Order of two Bloch levels at Γ in a face-centred cubic lattice with space group Fm3̄m

A particle in the infinite continuum has H = −∇² + V, with

V = −1.5 C₁ − 2.5 C₂
C₁ = cos 3x cos y cos z + cyclic
C₂ = cos 2x cos 2y cos 2z

Lengths are in units of a/2π and energies of (2πħ/a)²/2m, for a cube of side a. Reciprocal vectors G = (h, j, l) have integer entries that are all even or all odd, and |G|² = h² + j² + l².

At Bloch vector k = (0, 0, 0), sector A is even under (x, y, z) → (x, y, −z) and (−y, −x, z), and odd under (−x, y, z). Sector B is even under (−x, y, z) and (z, y, x), and odd under (x, −y, z). Bound their lowest levels, E_A and E_B, and Δ = E_B − E_A. “+ cyclic” adds the two images, under x → y → z → x, of all the terms before it in its sum.

Bounds are rounded outwards (lower ones down, upper ones up). Percentages, and bounds on Δ for this V, come from the printed numbers.

Term by term, V ≥ v = −(1.5×3 + 2.5×1) = −7.

Sector A has symmetrized waves of kinetic energy 3, 8, 11, …, of which 14 are needed.

function | kinetic energy t | mean square
f₁ = sin x sin y cos z | 3 | 1/8
f₂ = sin 2x sin 2y | 8 | 1/4
f₃ = sin 3x sin y cos z + sin x sin 3y cos z | 11 | 1/4
f₄ = sin x sin y cos 3z | 11 | 1/8
f₅ = sin 2x sin 2y cos 2z | 12 | 1/8
f₆ = sin 3x sin 3y cos z | 19 | 1/8
f₇ = sin 3x sin y cos 3z + sin x sin 3y cos 3z | 19 | 1/4
f₈ = sin 4x sin 2y + sin 2x sin 4y | 20 | 1/2
f₉ = sin 4x sin 2y cos 2z + sin 2x sin 4y cos 2z | 24 | 1/4
f₁₀ = sin 2x sin 2y cos 4z | 24 | 1/8
f₁₁ = sin 5x sin y cos z + sin x sin 5y cos z | 27 | 1/4
f₁₂ = sin 3x sin 3y cos 3z | 27 | 1/8
f₁₃ = sin 5x sin 3y cos z + sin 3x sin 5y cos z | 35 | 1/4
f₁₄ = sin 4x sin 4y cos 2z | 36 | 1/8

C₁f₁ = −(1/4) f₂ − (1/8) f₅ + (1/8) f₈ + (1/8) f₉ + (1/8) f₁₀
C₂f₁ = (1/8) f₁ − (1/8) f₃ + (1/8) f₄ + (1/8) f₆ − (1/8) f₇ + (1/8) f₁₂
Vf₁ = −0.3125 f₁ + 0.375 f₂ + 0.3125 f₃ − 0.3125 f₄ + 0.1875 f₅ − 0.3125 f₆ + 0.3125 f₇ − 0.1875 f₈ − 0.1875 f₉ − 0.1875 f₁₀ − 0.3125 f₁₂
C₁f₂ = −(1/2) f₁ − (1/4) f₃ + (1/4) f₄ + (1/4) f₇ + (1/4) f₁₁ + (1/4) f₁₂ + (1/4) f₁₃
C₂f₂ = (1/4) f₁₄
Vf₂ = 0.75 f₁ + 0.375 f₃ − 0.375 f₄ − 0.375 f₇ − 0.375 f₁₁ − 0.375 f₁₂ − 0.375 f₁₃ − 0.625 f₁₄

So f₁ has energy θ = 3 − 0.3125 = 2.6875, and squared couplings (after normalization) w₂ = 0.375²×2 = 0.28125, w₃ = 0.3125²×2 = 0.1953125, w₄ = 0.3125² = 25/256, w₅ = 0.1875² = 9/256, w₆ = 0.3125² = 25/256, w₇ = 0.3125²×2 = 0.1953125, w₈ = 0.1875²×4 = 0.140625, w₉ = 0.1875²×2 = 0.0703125, w₁₀ = 0.1875² = 9/256 and w₁₂ = 0.3125² = 25/256. Orthogonal to f₁ and f₂, H ≥ t + v ≥ 11 − 7 = 4. So E = 2.4 is a lower bound if the Schur complement of H − E on f₁ and f₂ is nonnegative. Each other function lowers that by at most the product of its couplings over t + v − E, which leaves 1/8 × [[a, b], [b, c]], with
a = 0.2875 − (75/256)/1.6 − (9/256)/2.6 − (75/256)/9.6 − 0.140625/10.6 − (27/256)/14.6 − (25/256)/17.6 ≥ 0.034
c = 11.2 − 0.421875/1.6 − 0.28125/9.6 − 0.421875/17.6 − 0.28125/25.6 − 0.390625/26.6 ≥ 10.857
|b| = |0.75 − 0.3515625/1.6 + 0.234375/9.6 − 0.1171875/17.6| ≤ 0.549
As a > 0 and ac ≥ b², E_A ≥ 2.4. From above, f₁ + u f₂ has energy (2.6875 + 1.5 u + 16 u²)/(1 + 2 u²), and u = −0.07 gives E_A ≤ 2.64.

Sector B starts at t = 3, 4, 8, …, of which 14 are needed.

function | t | mean square
g₁ = cos x sin y cos z | 3 | 1/8
g₂ = sin 2y | 4 | 1/2
g₃ = cos 3x sin y cos z + cos x sin y cos 3z | 11 | 1/4
g₄ = cos x sin 3y cos z | 11 | 1/8
g₅ = cos 2x sin 2y cos 2z | 12 | 1/8
g₆ = sin 4y | 16 | 1/2
g₇ = cos 3x sin 3y cos z + cos x sin 3y cos 3z | 19 | 1/4
g₈ = cos 3x sin y cos 3z | 19 | 1/8
g₉ = cos 4x sin 2y + sin 2y cos 4z | 20 | 1/2
g₁₀ = cos 2x sin 4y + sin 4y cos 2z | 20 | 1/2
g₁₁ = cos 4x sin 2y cos 2z + cos 2x sin 2y cos 4z | 24 | 1/4
g₁₂ = cos 2x sin 4y cos 2z | 24 | 1/8
g₁₃ = cos 3x sin 3y cos 3z | 27 | 1/8
g₁₄ = cos x sin 5y cos z | 27 | 1/8

C₁g₁ = −(1/8) g₂ + (1/8) g₅ + (1/8) g₆ + (1/8) g₉ + (1/8) g₁₀ + (1/8) g₁₁ + (1/8) g₁₂
C₂g₁ = −(1/8) g₁ − (1/8) g₃ + (1/8) g₄ + (1/8) g₇ − (1/8) g₈ + (1/8) g₁₃
Vg₁ = 0.3125 g₁ + 0.1875 g₂ + 0.3125 g₃ − 0.3125 g₄ − 0.1875 g₅ − 0.1875 g₆ − 0.3125 g₇ + 0.3125 g₈ − 0.1875 g₉ − 0.1875 g₁₀ − 0.1875 g₁₁ − 0.1875 g₁₂ − 0.3125 g₁₃
C₁g₂ = −(1/2) g₁ + (1/2) g₃ + (1/2) g₇ + (1/2) g₁₄
C₂g₂ = (1/2) g₁₂
Vg₂ = 0.75 g₁ − 0.75 g₃ − 0.75 g₇ − 1.25 g₁₂ − 0.75 g₁₄

Here θ = 3 + 0.3125 = 3.3125, and w₂ = 0.1875²×4 = 0.140625, w₃ = 0.3125²×2 = 0.1953125, w₄ = 0.3125² = 25/256, w₅ = 0.1875² = 9/256, w₆ = 0.1875²×4 = 0.140625, w₇ = 0.3125²×2 = 0.1953125, w₈ = 0.3125² = 25/256, w₉ = 0.1875²×4 = 0.140625, w₁₀ = 0.1875²×4 = 0.140625, w₁₁ = 0.1875²×2 = 0.0703125, w₁₂ = 0.1875² = 9/256 and w₁₃ = 0.3125² = 25/256. Keeping g₁ and g₂, with E = 0.99 below 8 − 7:
a = 2.3225 − (75/256)/3.01 − (9/256)/4.01 − 0.140625/8.01 − (75/256)/11.01 − 0.28125/12.01 − (27/256)/16.01 − (25/256)/19.01 ≥ 2.137
c = 12.04 − 1.125/3.01 − 1.125/11.01 − 1.5625/16.01 − 0.5625/19.01 ≥ 11.436
|b| = |0.75 + 0.46875/3.01 − 0.46875/11.01 − 0.234375/16.01| ≤ 0.849
As a > 0 and ac ≥ b², E_B ≥ 0.99. From above, g₁ + u g₂ has energy (3.3125 + 1.5 u + 16 u²)/(1 + 4 u²), and u = −0.22 gives E_B ≤ 3.15.

So far −1.65 ≤ Δ ≤ 0.75, which leaves the order open. Now let P project on a sector's n functions of least kinetic energy, listed above or not. Ritz's upper bound ignores the rest. Schur's lower bound keeps the couplings to them, but lowers V to −7 among them. Aronszajn's lowers W = V + 7 ≥ 0 to WP(PWP)⁻¹PW, and also bounds the second level, which Temple's inequality needs.

sector | n | Ritz (upper) | Schur | Aronszajn | Temple | (upper − best lower)/splitting | time
A | 1 | 2.69 | 0.83 | 0.87 | no bound | 374% | 5 ms
A | 4 | 2.604 | 2.526 | 2.527 | 2.310 | 16% | 4 ms
A | 10 | 2.5663 | 2.5608 | 2.5608 | 2.5480 | 1.1% | 5 ms
A | 22 | 2.562417 | 2.562375 | 2.562375 | 2.562081 | 0.0086% | 6 ms
A | 50 | 2.56238064 | 2.56238059 | 2.56238059 | 2.56238002 | 1.0×10⁻⁵% | 8 ms
B | 1 | 3.32 | −3.03 | −3.01 | no bound | 1300% | 5 ms
B | 3 | 3.15 | 2.70 | 2.72 | 1.27 | 88% | 5 ms
B | 7 | 3.080 | 3.030 | 3.031 | 2.526 | 10% | 5 ms
B | 16 | 3.04964 | 3.04930 | 3.04930 | 3.04033 | 0.070% | 5 ms
B | 36 | 3.049379 | 3.049363 | 3.049364 | 3.048686 | 0.0031% | 8 ms
B | 83 | 3.04936565 | 3.04936564 | 3.04936564 | 3.04936506 | 2.1×10⁻⁶% | 19 ms

Hence 0.48698500 ≤ Δ ≤ 0.48698506, and A is lower. Among all the levels at this k (uncertified), E_A is shared by bands 3 to 5 and E_B is shared by bands 6 to 8.

First-order perturbation theory gives Δ = 0.625. Second order gives 2.6875 − 0.28125/5 − (75/256)/8 − (9/256)/9 − (75/256)/16 − 0.140625/17 − (27/256)/21 − (25/256)/24 ≈ 2.5550 for A, which is provably too low, by about 1.5% of |Δ|. For B it gives 3.3125 − 0.140625/1 − (75/256)/8 − (9/256)/9 − 0.140625/13 − (75/256)/16 − 0.28125/17 − (27/256)/21 − (25/256)/24 ≈ 3.0766, which is provably too high, by about 5.6% of |Δ|.

With λV in place of V, the two unrounded second-order sums predict Δ ≈ 0.625 λ − 0.10346 λ².

λ | predicted | certified Δ
−1 | −0.728 | [−0.672, −0.671]
0.25 | 0.150 | [0.148, 0.149]
0.5 | 0.287 | [0.280, 0.281]
1 | 0.522 | [0.486, 0.487]
2 | 0.836 | [0.769, 0.770]
4 | 0.845 | [1.25, 1.26]